Building the Kantorovich potential of three electrons on 7 sites of a square lattice

A finite lattice model has three electrons, at most one per site. The sites are A (1,0), B (2,0), C (0,1), D (1,1), E (2,1), F (3,1), G (2,2):

    A B
  C D E F
      G

The Coulomb pair energy 60/r is rounded to w = 60, 42, 30, 27, 20 at squared distances r² = 1, 2, 4, 5, 9. The mean occupations are ρ = A 0.2, B 0.9, C 0.1, D 0.3, E 0.9, F 0.3, G 0.3. A plan is a mixture of configurations (lists of occupied sites) with these means, and V is the least mean repulsion of any plan. No quantum state with these occupations has less.

The pair energies are
   B  C  D  E  F  G
A 60 42 60 42 27 27
B    27 42 60 42 30
C       60 30 20 27
D          60 30 42
E             60 60
F                42

Given any potential u on the sites, call a configuration's repulsion minus its sum of u its net energy. If c is the lowest of the 35 net energies, averaging gives V ≥ c + Σ u_i ρ_i. Start from the potential of ρ less the one unit of charge nearest the site (its own first), rounded: u = A 82, B 97, C 53, D 89, E 113, F 79, G 72. The lowest is BDF, with c = 114 − 97 − 89 − 79 = −151, so V ≥ −151 + 282.7 = 131.7.

If every lowest configuration has at most k electrons in a set S, but ρ(S) > k, raising u on S by δ gains δ(ρ(S) − k), until a fuller configuration ties. Each step scans many sets for an S with a large gain. It lists the configurations that are lowest, then one that ties with them soonest and its present net energy.
1. S = BEFG has ρ = 2.4 but gets 2 from BDF. BFG has 3 there, at 114 − 97 − 79 − 72 = −134, so δ = 17. Now u = (82, 114, 53, 89, 130, 96, 89), c = −185, V ≥ 138.5.
2. S = ABDE has ρ = 2.3 but gets at most 2 from BDF, BFG. BDE has 3 there, at 162 − 114 − 89 − 130 = −171, so δ = 14. Now u = (96, 128, 53, 103, 144, 96, 89), c = −213, V ≥ 142.7.
3. S = ABCEF has ρ = 2.4 but gets 2 from BDE, BDF. BCE has 3 there, at 117 − 128 − 53 − 144 = −208, so δ = 5. Now u = (101, 133, 58, 103, 149, 101, 89), c = −223, V ≥ 144.7.
4. S = ABG has ρ = 1.4 but gets 1 from BCE, BDE, BDF. ABE has 2 there, at 162 − 101 − 133 − 149 = −221, so δ = 2. Now u = (103, 135, 58, 103, 149, 101, 91), c = −225, V ≥ 145.5.
5. S = EF has ρ = 1.2 but gets 1 from ABE, BCE, BDE, BDF, BEG. AEF has 2 there, at 129 − 103 − 149 − 101 = −224, so δ = 1. Now u = (103, 135, 58, 103, 150, 102, 91), c = −226, V ≥ 145.7.
6. S = BEF has ρ = 2.1 but gets 2 from ABE, AEF, BCE, BDE, BDF, BEG. BEF has 3 there, at 162 − 135 − 150 − 102 = −225, so δ = 1. Now u = (103, 136, 58, 103, 151, 103, 91), c = −228, V ≥ 145.8.

The lowest configurations can now be mixed into ρ, and such a plan attains the bound:
probability | configuration | repulsion | sum of u
0.3 | BEG | 60 + 30 + 60 = 150 | 378
0.2 | BDE | 42 + 60 + 60 = 162 | 390
0.1 | ABE | 60 + 42 + 60 = 162 | 390
0.1 | AEF | 42 + 27 + 60 = 129 | 357
0.1 | BCE | 27 + 60 + 30 = 117 | 345
0.1 | BDF | 42 + 42 + 30 = 114 | 342
0.1 | BEF | 60 + 42 + 60 = 162 | 390
Hence V = 0.3·150 + 0.2·162 + 0.1·162 + 0.1·129 + 0.1·117 + 0.1·114 + 0.1·162 = 145.8, which is 26.82 below the mean field, Σ_{i<j} w_ij ρ_i ρ_j = 172.62. Relative to that 26.82, the gap was 53% initially, 27% after step 1, 4.1% after step 3 and 0.37% after step 5.

A state with this density exceeds V by its mean net energy above c. The next configurations are AEG (12 above), BDG (12 above), BFG (12 above), ABF (15 above), ABG (15 above) and BCF (20 above). So any state with this density, quantum or classical, whose repulsion is at most 147 has at least 90% of its probability on the seven lowest ones.